Two-mode Dicke model of 5 qubits with a diamagnetic term and a direct dipole coupling

N = 5 qubits with Pauli matrices X, Y, Z couple to two untruncated modes through q = a + a†, q′ = b + b† and y = ΣXᵢ/√N. In units of a's quantum,
H = a†a + 4b†b + ΣZᵢ + 0.1q² + 0.2qy + 0.25q′y + 0.25y².
Enclose the ground energy E over all spin sectors, and ⟨q²⟩.

Bounds and percentage ranges are rounded outwards (lower ends down, upper ends up), and product states' energies are rounded up. Gaps and percentage errors come from the printed numbers.

With |A|² = A†A, a†a = |a − a†|²/4 + q²/4 − 1/2, so the commuting coordinates x = (q, q′, y) have the potential xᵀKx/4, with K = [1.4, 0, 0.4; 0, 4, 0.5; 0.4, 0.5, 1]. The qubits' splitting is Δ = 2. If their total spin were an oscillator (Holstein–Primakoff), the squared frequencies would be the eigenvalues of diag(1, 4, 2)(K + diag(0, 0, 2)), so z³ − 23.4z² + 124.48z − 126.48 = 0 and z ≈ 1.33, 5.87, 16.2. The unrounded roots estimate E as (Σ√z − 7)/2 − 5 ≈ −4.69943. A product state with ⟨X⟩ = 0, and each mode in its best Gaussian state, gives E ≤ −4.65839. Ritz's method on 19926 permutation-symmetric states about it gives E ≤ −4.69655, a gain of C ≈ 0.0382.

From below, subtract |A|²/4 for one operator A on each mode and each qubit, as if the ground state were a Gaussian in x.
For a: A = (a − a†) + 1.171q − 0.003q′ + 0.114y. Its commutator leaves (1.171 − 1)/2 = 0.0855.
For b: A = 2(b − b†) − 0.007q + 1.996q′ + 0.158y. Its commutator leaves (3.992 − 4)/2 = −0.004.
For a qubit: A = −icY + 1.355(X − y/√5) + (0.16q + 0.111q′ + 1.671y)/√5. Its own X has the weight 1.355 + (1.671 − 1.355)/5 = 1.4182, so c = 2/1.4182 ≈ 1.410238 makes the commutator supply Z. In the sum over the group, Σ(X − y/√N)² = N − y² and its cross terms cancel, so the group costs 5(c² + 1.355²)/4 ≤ 4.781.
Let W's rows be the linear forms in x that end each A. What is left of K is
K + diag(0, 0, 1.355²) − WᵀW = [0.00311, −0.000275, 0.000252; −0.000275, 0.003654, −0.000507; 0.000252, −0.000507, 0.005824].
That is positive semidefinite, with the nonzero pivots 0.0031, 0.0036, 0.0057, so E ≥ 0.0855 − 0.004 − 4.781 = −4.6995.

With more digits, and with parts of W left out:
restriction | lower bound | gap/C | time
no x in the modes' A (adiabatic) | −7.272 | 67 | 20 ms
W diagonal | −5.105 | 11 | 20 ms
no q or q′ in the qubits' A | −4.718 | 0.56 | 10 ms
no y in the modes' A | −4.715 | 0.48 | 20 ms
no restriction | −4.69666 | 0.0029 | 20 ms
The oscillator estimate is too low by 7.2% to 7.6% of C.

Re-optimized squares give H + 0.01q² ≥ −4.68812 and H − 0.01q² ≥ −4.70534. Subtracting E ≤ −4.69655 and dividing shows 0.843 ≤ ⟨q²⟩ ≤ 0.879 in the ground state, where a's vacuum has 1.

With one thing changed, and C taken afresh in each row:
change | product state's energy (⟨X⟩ = 0) | oscillator estimate | E | gap/C
mode–qubit couplings × 0.25 | −4.658392 | −4.684618 | [−4.681202, −4.681139] | 0.0028
× 0.5 | −4.658392 | −4.687541 | [−4.684253, −4.684183] | 0.0027
× 0.75 | −4.658392 | −4.692457 | [−4.689383, −4.689299] | 0.0027
× 1.5 | −4.65839 | −4.71998 | [−4.71809, −4.71789] | 0.0034
× 2 | −4.65839 | −4.75052 | [−4.74987, −4.74949] | 0.0042
each N × 4 | −19.658392 | −19.699431 | [−19.698771, −19.698739] | 7.9e-4
each N × 20 | −99.6583920 | −99.6994306 | [−99.6993010, −99.6992938] | 1.8e-4